Anticommuting sets for the transverse-field Ising model on an infinite stub chain

Each site has a spin ½ with Pauli matrices X, Y, Z, and a string is a product of these. H is the sum of h over all shifts of the site numbers by multiples of 3. Enclose the ground-state energy per cell, e₀, for
  (a) h = −Z₁Z₂ − 3Z₁Z₃ − Z₃Z₄ − 3X₁ − 2X₂ − 3X₃
  (b) h = −Z₁Z₂ − Z₁Z₃ − 4Z₃Z₄ − 5X₁ − 4X₂ − 4X₃
  (c) h = −3Z₁Z₂ + Z₁Z₃ − 2Z₃Z₄ − 2X₁ − 3X₂ − 2X₃

Bounds are rounded outwards (lower ones down, upper ones up). Percentages come from the rounded numbers as printed.

(a) Giving each term its own lowest eigenvalue, e₀ ≥ −13. After averaging the state over shifts, a string and its shifts have the same mean. These terms anticommute:
  Z₁Z₂ with X₁, X₂
  Z₁Z₃ with X₁, X₃
  Z₃Z₄ with X₃, X₄
A sum Σ aP of mutually anticommuting strings squares to Σ a², so it is at least −√(Σ a²). Splitting the terms into such groups,
  −3X₁ − 3Z₁Z₃ ≥ −√(9 + 9) = −3√2
  −2X₂ − Z₁Z₂ ≥ −√(4 + 1) = −√5
  −3X₃ − Z₃Z₄ ≥ −√(9 + 1) = −√10
and e₀ ≥ −3√2 − √5 − √10 ≥ −9.6410.

Putting a = ⟨P⟩ gives Σ⟨P⟩² ≤ 1 on any such set. These inequalities can be added with weights, even where the sets overlap. The weighted sets
  4 × {Z₁Z₂, X₂}
  6 × {Z₁Z₃, X₁}
  3 × {Z₁Z₃, X₃}
  3 × {Z₃Z₄, X₃}
add up to 4⟨Z₁Z₂⟩² + 9⟨Z₁Z₃⟩² + 3⟨Z₃Z₄⟩² + 6⟨X₁⟩² + 4⟨X₂⟩² + 6⟨X₃⟩² ≤ 16. By Cauchy–Schwarz, with each squared coupling divided by its coefficient in that sum,
  ⟨h⟩² ≤ 16·(1/4 + 9/9 + 1/3 + 9/6 + 4/4 + 9/6) = 268/3,
so e₀ ≥ −9.4517.

For an upper bound, start from the state with X₁ = X₂ = X₃ = 1, repeated every three sites. With c = cos θ and s = sin θ, U = exp(iθG/2) has U†PU = cP + i·sPG if P anticommutes with G. Apply U, with all its repeats, in turn for
  G = Y₁Z₃, c₁ = 15/17, s₁ = 8/17
  G = Z₁Y₂, c₂ = 40/41, s₂ = 9/41
Only products of the fixed strings have nonzero means in the starting state, so ⟨Z₁Z₂⟩ = s₂ = 9/41, ⟨Z₁Z₃⟩ = s₁ = 8/17, ⟨Z₃Z₄⟩ = 0, ⟨X₁⟩ = c₁c₂ = 600/697, ⟨X₂⟩ = c₂ = 40/41, ⟨X₃⟩ = c₁ = 15/17. This gives ⟨h⟩ = −9/41 − 3·(8/17) − 3·(600/697) − 2·(40/41) − 3·(15/17) = −6142/697 ≤ −8.8120.

Hence −9.4517 ≤ e₀ ≤ −8.8120, a gap of 7.3% of the trial energy's depth below the spectrum's mean (at 0). A ring of 12 sites gives −8.931 (uncertified).

(b) Term by term, e₀ ≥ −19. Grouping the terms,
  −4X₂ − Z₁Z₂ ≥ −√(16 + 1) = −√17
  −4X₃ − Z₁Z₃ ≥ −√(16 + 1) = −√17
  −5X₄ − 4Z₃Z₄ ≥ −√(25 + 16) = −√41
and e₀ ≥ −2√17 − √41 ≥ −14.6494.

The weighted sets
  4 × {Z₁Z₂, X₂}
  2 × {Z₁Z₃, X₁}
  4 × {Z₃Z₄, X₃}
  3 × {Z₃Z₄, X₄}
add up to 4⟨Z₁Z₂⟩² + 2⟨Z₁Z₃⟩² + 7⟨Z₃Z₄⟩² + 5⟨X₁⟩² + 4⟨X₂⟩² + 4⟨X₃⟩² ≤ 13. By Cauchy–Schwarz,
  ⟨h⟩² ≤ 13·(1/4 + 1/2 + 16/7 + 25/5 + 16/4 + 16/4) = 5837/28,
so e₀ ≥ −14.4383.

For an upper bound, take the state (unnormalized, with Z = 1 on ↑), repeated every three sites:
  5|↑↑↑⟩ + 4|↑↑↓⟩ + 3|↑↓↑⟩ + 3|↑↓↓⟩ + 3|↓↑↑⟩ + 3|↓↑↓⟩ + 4|↓↓↑⟩ + 5|↓↓↓⟩ on sites 3, 4 and 5, with ⟨X₃⟩ = ⟨X₄⟩ = 54/59, ⟨Z₃⟩ = ⟨Z₄⟩ = 0, ⟨X₅⟩ = 58/59, ⟨Z₃Z₄⟩ = 23/59, ⟨Z₄Z₅⟩ = 9/59
A term's mean is the product of its parts' means in the blocks. This gives ⟨h⟩ = −9/59 − 4·(23/59) − 5·(54/59) − 4·(58/59) − 4·(54/59) = −819/59 ≤ −13.8813.

Hence −14.4383 ≤ e₀ ≤ −13.8813, a gap of 4.0% of the trial energy's depth below the spectrum's mean (at 0). A ring of 12 sites gives −13.978.

(c) Term by term, e₀ ≥ −13. Grouping the terms,
  −2X₁ + Z₁Z₃ ≥ −√(4 + 1) = −√5
  −3X₂ − 3Z₁Z₂ ≥ −√(9 + 9) = −3√2
  −2X₃ − 2Z₃Z₄ ≥ −√(4 + 4) = −2√2
and e₀ ≥ −5√2 − √5 ≥ −9.3072.

The weighted sets
  1 × {Z₁Z₂, X₁}
  8 × {Z₁Z₂, X₂}
  3 × {Z₁Z₃, X₁}
  5 × {Z₃Z₄, X₃}
  1 × {Z₃Z₄, X₄}
add up to 9⟨Z₁Z₂⟩² + 3⟨Z₁Z₃⟩² + 6⟨Z₃Z₄⟩² + 5⟨X₁⟩² + 8⟨X₂⟩² + 5⟨X₃⟩² ≤ 18. By Cauchy–Schwarz,
  ⟨h⟩² ≤ 18·(9/9 + 1/3 + 4/6 + 4/5 + 9/8 + 4/5) = 1701/20,
so e₀ ≥ −9.2223.

For an upper bound, start from the state with X₁ = X₂ = X₃ = 1, repeated every three sites. Apply U, with all its repeats, in turn for
  G = Z₁Y₂, c₁ = 15/17, s₁ = 8/17
  G = Y₃Z₄, c₂ = 15/17, s₂ = 8/17
  G = Z₁Y₃, c₃ = 40/41, s₃ = −9/41
Then ⟨Z₁Z₂⟩ = s₁ = 8/17, ⟨Z₁Z₃⟩ = c₂s₃ = −135/697, ⟨Z₃Z₄⟩ = s₂c₃ = 320/697, ⟨X₁⟩ = c₁c₂c₃ = 9000/11849, ⟨X₂⟩ = c₁ = 15/17, ⟨X₃⟩ = c₂c₃ = 600/697. This gives ⟨h⟩ = −3·(8/17) − 135/697 − 2·(320/697) − 2·(9000/11849) − 3·(15/17) − 2·(600/697) ≤ −8.4115.

Hence −9.2223 ≤ e₀ ≤ −8.4115, a gap of 9.6% of the trial energy's depth below the spectrum's mean (at 0). A ring of 12 sites gives −8.560.